Two-sided bounds on the three lowest Pᵉ levels of charges −1, −2/3, +3 with masses 1, 1, ∞

Particles 1, 2 and 3 have charges −1, −2/3, +3 and masses 1, 1, ∞, and move in continuous space. With ħ = 1,
H = p₁²/2 + p₂²/2 − 3/r₁ − 2/r₂ + 2/(3r₁₂),
where r₁ and r₂ are measured from particle 3.
The Pᵉ sector has L = 1 and even parity. It has no s orbitals, so its continuum starts at E∞ = −1.125, the 2p energy of the pair (1, 3). Enclose its lowest levels E₁ ≤ E₂ ≤ E₃, relative to the binding energies Bₖ = E∞ − Eₖ.

Bounds and the final ranges are rounded outwards (lower ends down, upper ends up). Gaps, shortfalls and percentages in the text come from the printed numbers, unless stated otherwise.

Dropping the repulsion. Removing the positive term 2/(3r₁₂) lowers every level and leaves the hydrogenic energies −4.5/n₁² − 2/n₂², of which those with both particles above 2p lie in the continuum. So E₁ ≥ −1.62500 (2p2p), E₂ ≥ −1.34723 (2p3p), E₃ ≥ −1.25000 (2p4p) and E₄ ≥ −1.20500 (2p5p). Particle 1's orbital is named first, and the two are coupled to L = 1. The radial functions begin 2p ∝ r₁ exp(−1.5r₁), 2p ∝ r₂ exp(−r₂), 3p ∝ r₂(1 − (1/3)r₂) exp(−(2/3)r₂), 4p ∝ r₂(1 − 0.5r₂ + 0.05r₂²) exp(−0.5r₂) and 5p ∝ r₂(1 − 0.6r₂ + 0.096r₂² − 0.00427r₂³) exp(−0.4r₂).

Bazley's projection. Part of the repulsion can be put back: summed over the lowest j of these states, Cauchy–Schwarz gives 1/r₁₂ ≥ Σ |m⟩(D⁻¹)ₘₙ⟨n| with Dₘₙ = ⟨m|r₁₂|n⟩. For 2p2p, 2p3p, 2p4p and 2p5p,
D ≈ [3.06, −0.771, −0.308, −0.183; −0.771, 6.52, −1.81, −0.727; −0.308, −1.81, 11.7, −3.14; −0.183, −0.727, −3.14, 18.4],
(2/3)D⁻¹ ≈ [0.227, 0.0309, 0.0123, 0.00557; 0.0309, 0.112, 0.0204, 0.00824; 0.0123, 0.0204, 0.0636, 0.0118; 0.00557, 0.00824, 0.0118, 0.0386],
whose diagonal keeps 87%, 87%, 84% and 78% of their mean repulsions 0.260, 0.129, 0.0754 and 0.0493. Adding such a matrix, unrounded, to the j energies and diagonalizing gives the bounds below, for some of the j tried. States left out keep their energies, and are named in brackets where they set a bound.
j | up to | E₁ ≥ | E₂ ≥ | E₃ ≥ | E₄ ≥
1 | 2p2p | −1.40708 | −1.34723 (2p3p) | −1.25000 (2p4p) | −1.20500 (2p5p)
2 | 2p3p | −1.40472 | −1.25000 (2p4p) | −1.23747 | −1.20500 (2p5p)
3 | 2p4p | −1.40405 | −1.23889 | −1.20500 (2p5p) | −1.18176
4 | 2p5p | −1.40377 | −1.23870 | −1.18662 | −1.18056 (2p6p)
5 | 2p6p | −1.40361 | −1.23858 | −1.18661 | −1.16582 (2p7p)
6 | 2p7p | −1.40352 | −1.23852 | −1.18659 | −1.16358
13 | 2p14p | −1.40333 | −1.23837 | −1.18652 | −1.16356

Temple and Lehmann. Take the bound on E₄, rounded down, as ρ = −1.1636. No level lies between E₃ and ρ, so (H − E₃)(H + 1.1636) ≥ 0. Any ψ with ⟨H⟩ < −1.1636 and variance σ² then gives E₃ ≥ ⟨H⟩ − σ²/(−1.1636 − ⟨H⟩). Temple's bound uses the third Rayleigh–Ritz function, and Lehmann's the function that maximizes the right-hand side, among
ψ = AP(Ω) exp(−1.5r₁ − 0.43r₂) + AP(Ω − 1) exp(−1.7r₁ − 1.7r₂),
where wⱼ = xⱼ + iyⱼ, A = w₁z₂ − z₁w₂, and each P(n) is any polynomial of degree n in r₁, r₂, r₁₂ (absent for n < 0). For φ = A exp(−1.5r₁ − 0.43r₂), with θᵢ the angle at particle i,
Hφ/φ ≈ −1.21745 − 1.14/r₂ + 2/(3r₁₂),
[H, r₁₂]φ/φ ≈ −4/r₁₂ + 1.5 cos θ₁ + 0.43 cos θ₂,
so a factor 1 + (1/6)r₁₂ cancels φ's pole at r₁₂ = 0. The table gives the Ritz upper bound, that function's variance, the two lower bounds, and the gap from Lehmann to Ritz.
Ω | terms | Ritz | σ² | Temple | Lehmann | gap/B₃ | seconds
1 | 5 | −0.717 | 0.796 | – | – | – | 0.02
2 | 14 | −1.180 | 0.00255 | −1.34 | −1.219 | 0.65 | 0.03
3 | 30 | −1.1843 | 2.71e-4 | −1.198 | −1.1868 | 0.042 | 0.06
4 | 55 | −1.18462 | 1.73e-5 | −1.18545 | −1.18477 | 0.0025 | 0.1
5 | 91 | −1.1846316 | 7.57e-7 | −1.184668 | −1.1846413 | 1.6e-4 | 0.4
6 | 140 | −1.18463198 | 4.25e-8 | −1.1846341 | −1.18463271 | 1.2e-5 | 1
7 | 204 | −1.18463199 | 3.68e-9 | −1.18463217 | −1.18463211 | 2.0e-6 | 2
8 | 285 | −1.184631991 | 1.075e-9 | −1.184632043 | −1.184632024 | 5.5e-7 | 5
Up to Ω = 1 the Ritz value exceeds −1.1636, so no lower bound is given. Interval arithmetic certifies −1.184632024 ≤ E₃ ≤ −1.184631991, and the upper bound gives the scale B₃ ≈ 0.05963.

A certificate of 10 terms:
ψ = (1 − 0.25r₂ − 0.028r₂² − 0.0035r₂r₁₂ + 0.0045r₂³ + 0.00033r₂²r₁₂) A exp(−1.5r₁ − 0.43r₂) + (1 + 0.49r₂r₁₂ + 0.34r₁r₁₂ − 0.12r₁₂²) A exp(−1.7r₁ − 1.7r₂)
has ⟨H⟩ ≈ −1.18403 and σ² ≈ 9.01e-5. Subtracting 9.01e-5/0.02043 gives E₃ ≥ −1.1885, which is 0.065 B₃ short of the upper bound. Refitting without each term in turn, with unrounded coefficients, multiplies the shortfall by 3.4, 1.6, 1.4, 1.3, 8.1, 1.2, 3.6, 3.0, 3.2, 1.4. With so few terms the bound is still weaker than Bazley's −1.18652.

Lehmann's bound on E₃ at Ω = 5, with other proved values of ρ, each rounded down, and its shortfall from the upper bound −1.184631991:
level that ρ bounds, and how | ρ | E₃ ≥ | shortfall/B₃
E₄, Bazley, j = 3 | −1.18176 | −1.1847058 | 0.0012
E₄, as above | −1.1636 | −1.1846413 | 1.6e-4
Lehmann's method can also skip a level. Bazley gives E₅ ≥ −1.1515, and if (H − E)(H + 1.1515) is negative on a two-dimensional space, then two levels lie in between, so E₃ > E. At Ω = 5 that gives E₃ ≥ −1.1846379, and cuts the shortfall from 1.6e-4 to 9.9e-5 B₃.

Level 2. The lower bound on E₃, rounded down, now serves as ρ = −1.1847, with
ψ = AP(Ω) exp(−1.5r₁ − 0.75r₂) + AP(Ω − 1) exp(−1.7r₁ − 1.7r₂). Its first term has Hφ/φ ≈ −1.40625 − 0.5/r₂ + 2/(3r₁₂).
Ω | terms | Ritz | σ² | Temple | Lehmann | gap/B₂ | seconds
1 | 5 | −1.1942 | 0.0295 | −4.3 | −1.40 | 1.9 | 0.02
2 | 14 | −1.2294 | 0.00463 | −1.34 | −1.248 | 0.17 | 0.03
3 | 30 | −1.23353 | 6.55e-4 | −1.247 | −1.23438 | 0.0078 | 0.05
4 | 55 | −1.233921 | 6.77e-5 | −1.2353 | −1.233984 | 5.8e-4 | 0.1
5 | 91 | −1.2339501 | 4.82e-6 | −1.234048 | −1.2339538 | 3.4e-5 | 0.4
6 | 140 | −1.23395168 | 2.82e-7 | −1.2339575 | −1.23395204 | 3.3e-6 | 1
7 | 204 | −1.233951759 | 1.71e-8 | −1.23395211 | −1.233951831 | 6.6e-7 | 2
8 | 285 | −1.2339517625 | 2.20e-9 | −1.233951808 | −1.233951786 | 2.2e-7 | 4
At Ω = 2, by the unrounded values, Lehmann gives up about 0.0026 in ⟨H⟩ to cut σ² from 0.00463 to 8.73e-4. So −1.233951786 ≤ E₂ ≤ −1.2339517625, and the upper bound gives the scale B₂ ≈ 0.1090.

A certificate of 9 terms:
ψ = (1 − 0.434r₂ + 0.115r₂² + 0.0129r₁r₁₂ − 0.0196r₂³ + 0.00173r₁r₂² − 0.00383r₁r₂r₁₂) A exp(−1.5r₁ − 0.75r₂) + (−0.224 + 0.169r₂r₁₂) A exp(−1.7r₁ − 1.7r₂)
has ⟨H⟩ ≈ −1.23226 and σ² ≈ 3.95e-4. Subtracting 3.95e-4/0.04756 gives E₂ ≥ −1.2406, which is 0.061 B₂ short of the upper bound. Refitted without each term in turn, the shortfall grows by factors of 5.1, 2.6, 2.5, 1.7, 8.1, 1.1, 1.4, 1.1, 3.0. With so few terms the bound is still weaker than Bazley's −1.23837.

Where the slack in E₂ is. By quadrature, each range of the larger distance holds these shares of the Ritz function's probability and variance:
max(r₁, r₂) | probability at Ω = 5 | σ² at Ω = 2 | σ² at Ω = 5
below 0.7 | < 0.1% | 20.6% | 35.5%
0.7 to 2 | 3.5% | 51.3% | 45.9%
2 to 9 | 53.9% | 22.7% | 11.5%
9 to 20 | 42.5% | 5.4% | 4.8%
above 20 | 0.1% | < 0.1% | 2.3%

Level 1. The lower bound on E₂, rounded down, now serves as ρ = −1.234, with
ψ = AP(Ω) exp(−1.5r₁ − r₂) + AP(Ω − 1) exp(−2.5r₁ − 2.5r₂). Its first term has Hφ/φ ≈ −1.625 + 2/(3r₁₂).
Ω | terms | Ritz | σ² | Temple | Lehmann | gap/B₁ | seconds
0 | 1 | −1.36 | 0.0165 | −1.50 | −1.50 | 0.53 | 0.01
1 | 5 | −1.3853 | 0.00272 | −1.404 | −1.3945 | 0.035 | 0.01
2 | 14 | −1.38730 | 1.65e-4 | −1.3884 | −1.38768 | 0.0014 | 0.03
3 | 30 | −1.387366 | 1.89e-5 | −1.38749 | −1.387419 | 2.0e-4 | 0.06
4 | 55 | −1.3873706 | 1.32e-6 | −1.3873793 | −1.3873758 | 2.0e-5 | 0.2
6 | 140 | −1.3873707906 | 9.89e-9 | −1.387370856 | −1.387370832 | 1.6e-7 | 1
So −1.387370832 ≤ E₁ ≤ −1.3873707906, and the upper bound gives the scale B₁ ≈ 0.2624.

A certificate of 8 terms:
ψ = (1 + 0.014r₁ + 0.13r₁₂ + 0.051r₂² − 0.022r₁r₂ + 0.019r₁r₁₂ − 0.0083r₁₂² + 0.0018r₁³) A exp(−1.5r₁ − r₂)
has ⟨H⟩ ≈ −1.387125 and σ² ≈ 1.27e-4. Subtracting 1.27e-4/0.153125 gives E₁ ≥ −1.38796, which is 0.0022 B₁ short of the upper bound. Refitted without each term in turn, the shortfall grows by factors of 140, 1.1, 15, 18, 3.0, 2.8, 2.6, 1.3.

Uncertified moments of three trial functions for E₁, where a cusp is the mean logarithmic slope of ψ/A at contact:
function | Ritz, Ω = 2 | Lehmann, Ω = 2 | Ritz, Ω = 6
⟨r₁⟩ | 1.731 | 1.733 | 1.731
⟨r₂⟩ | 3.142 | 3.076 | 3.158
⟨r₁₂⟩ | 3.707 | 3.648 | 3.722
⟨1/r₁₂⟩ | 0.3221 | 0.3262 | 0.3215
cusp in r₁ (Kato's value: −1.5) | −1.512 | −1.503 | −1.500
cusp in r₂ (Kato's value: −1) | −1.042 | −1.018 | −0.9997
cusp in r₁₂ (Kato's value: 1/6) | 0.145 | 0.145 | 0.166

Bazley's slack. At j = 13, with an eigenvector of about 0.983 2p2p − 0.18 2p3p − 0.043 2p4p − 0.020 2p5p + …, the bound E₁ ≥ −1.40333 falls short of the best upper bound by 0.061 B₁. By the unrounded bounds, adding the single state 3p3p recovers 0.27% of the shortfall, 3d3d 7.5%, 3p4p 0.048%, 3d4d 0.96%, 4p3p 0.039% and 4d3d 0.98%. These gains needn't add, and these states together recover 12%.

What follows. Far out, particle 2 feels −4/(3r), so B = 8/(9ν²) defines an effective quantum number ν. The last 3 columns show how far each lower bound falls short of the best upper one, divided by that level's scale.
k | Bₖ | ν | no repulsion | Bazley | Lehmann
1 | 0.2623707906 to 0.2623708320 | 1.840 to 1.841 | 0.91 | 0.061 | 1.6e-7
2 | 0.1089517625 to 0.1089517860 | 2.856 to 2.857 | 1.0 | 0.041 | 2.2e-7
3 | 0.059631991 to 0.059632024 | 3.860 to 3.861 | 1.1 | 0.032 | 5.5e-7